Enclosing the natural occupation numbers of trimethylamine N-oxide

Trimethylamine N-oxide, C₃H₉NO, has the SMILES C[N+](C)(C)[O-], whose order numbers its heavy atoms. The conformer taken has these (x, y, z) in Å and their images under x → −x: C1 (1.23, −0.11, −0.71), N2 (0, 0.39, 0), C4 (0, −0.11, 1.42), O5 (0, 1.75, 0), H on C1 (1.27, −1.21, −0.73), H on C1 (2.08, 0.30, −0.18), H on C1 (1.20, 0.30, −1.72), H on C4 (0.89, 0.30, 1.89), H on C4 (0, −1.21, 1.47). Ĥ is the Coulomb Hamiltonian of 6 electrons (36 more are frozen) in 9 orbitals: 13a′² 14a′² 7a″² of Hartree–Fock (RHF) in cc-pVDZ, and the span of their 6 most occupied MP2 natural virtuals. Its rounded integrals define a finite-basis problem, not the continuum one. Energies are in mEh, with totals counted from E(RHF) = −248.063 Eh. The Fock levels are 13a′ −509 (40% on O5), 14a′ −353, 7a″ −353, 15a′ 706 (60% on O5), 16a′ 1099, 8a″ 1099, 17a′ 1447, 18a′ 2956 and 9a″ 2956. Percentages are uncertified weights of orbitals on atoms and, below, of vectors in excitations i → a of the RHF determinant (only the largest are listed).

ψ is the lowest of 1292 ¹A′ states (in Cs), and n₁ ≥ … ≥ n₉ are the eigenvalues of its spin-summed one-electron density matrix. Given sharp floors L under its energy and β under the next level, bound them from the energies E and occupations of trial states φ: configuration interaction truncated by excitation rank. Bounds are rounded outwards. Widths are taken from the printed bounds; other table entries, intermediate steps and diagnostics use unrounded values.

As an exception, sums of occupations come from their rounded bounds. The margin (±) from Weyl's inequality is rounded up.

The second ¹A′ level (98% 14a′ → 15a′), rounded down, is β = 466. A verified Cholesky factorization of Ĥ − β plus a rank-one term proves that only ψ lies below it (this step needs the whole matrix, and is not timed below). A converged Temple bound gives L ≈ −82.40144. By Eckart, the angle between φ and ψ has sin²θ ≤ (E − L)/(β − L). Half of any orbital's occupation is a probability, sin²α, and no measurement separates two states by more than their angle, so α moves by at most θ. By min–max this holds for each n_k.

CISD lies 2.2379 above L, so θ ≤ arcsin √(2.2379/548.401) ≈ 0.06393. Its n₄ = 0.0159 has α = 0.0892, so ψ's lies between 2 sin²(0.0892 − θ) and 2 sin²(0.0892 + θ), in [0.001, 0.047]. Its n₃ = 1.9817 has α = 1.4751, so ψ's lies between 2 sin²(1.4751 − θ) and 2 sin²(1.4751 + θ), in [1.949, 1.998]. Weyl's inequality with the trace distance gives only n₄ = 0.0159 ± 0.128, which does not even prove it positive. The last column divides by the uncertified true n₄ = 0.0178.
φ | dimension | ms to find φ | E − L | θ ≤ | true θ (uncertified) | n₃ of φ | of ψ | n₄ of φ | of ψ | width/n₄
RHF | 1 | <0.1 | 82.4 | 0.399 | 0.17 | 2 | [1.699, 2] | 0 | [0, 0.301] | 17
CISD | 102 | 0.5 | 2.24 | 0.0640 | 0.022 | 1.9817 | [1.949, 1.998] | 0.0159 | [0.001, 0.047] | 2.6
CISDT | 394 | 7 | 1.92 | 0.0592 | 0.020 | 1.9816 | [1.952, 1.998] | 0.0164 | [0.001, 0.045] | 2.5
CISDTQ | 879 | 60 | 0.0245 | 0.00669 | 0.0020 | 1.9803 | [1.9775, 1.9829] | 0.0178 | [0.0153, 0.0204] | 0.29
CISDTQ5 | 1197 | 150 | 0.00908 | 0.00408 | 0.0012 | 1.9803 | [1.9786, 1.9819] | 0.0178 | [0.0163, 0.0194] | 0.17

With CISDTQ5's θ ≤ 0.00408:
occupation | φ's natural orbital | in φ | α | in ψ
n₁ | 100% 13a′ | 1.9825 | 1.4772 | [1.9809, 1.9841]
n₂ | 100% 7a″ | 1.9803 | 1.4713 | [1.9786, 1.9819]
n₃ | 100% 14a′ | 1.9803 | 1.4713 | [1.9786, 1.9819]
n₄ | 98% 15a′ | 0.0178 | 0.0945 | [0.0163, 0.0194]
n₅ | 100% 16a′ | 0.0158 | 0.0891 | [0.0144, 0.0174]
n₆ | 100% 8a″ | 0.0158 | 0.0891 | [0.0144, 0.0174]
n₇ | 98% 17a′ | 0.0025 | 0.0356 | [0.0019, 0.0032]
n₈, n₉ | degenerate | 0.0025 | 0.0351 | [0.0019, 0.0031]

The weak occupations, from n₄ on, add up to [0.050, 0.064], while 6 less the others gives [0.0521, 0.0619]. No occupation is proved to lie between 0.02 and 1.98, a common rule for choosing active orbitals, and n₂ and n₃ remain undecided. Lowering L by 0.1 would widen n₄ to [0.012, 0.024], by 1 to [0.005, 0.038] and by 10 to [0, 0.103].

Varying N2–O5 (moving its two sides rigidly), with new orbitals, CISDTQ5 gives:
N2–O5 | E − L | β − L | θ ≤ | n₃ of φ | of ψ | n₄ of φ | of ψ
1.36 Å | 0.00908 | 548 | 0.00408 | 1.9803 (14a′) | [1.9786, 1.9819] | 0.0178 (15a′) | [0.0163, 0.0194]
1.60 Å | 0.0143 | 285 | 0.00708 | 1.9659 (13a′) | [1.9621, 1.9695] | 0.0377 (15a′) | [0.0339, 0.0417]
1.80 Å | 0.0124 | 177 | 0.00838 | 1.9542 (13a′) | [1.949, 1.960] | 0.0559 (15a′) | [0.050, 0.062]
2.20 Å | 0.00773 | 76 | 0.0101 | 1.9477 (13a′) | [1.941, 1.954] | 0.1012 (15a′) | [0.092, 0.111]

So n₄ rises at each step from 1.36 Å to 2.20 Å.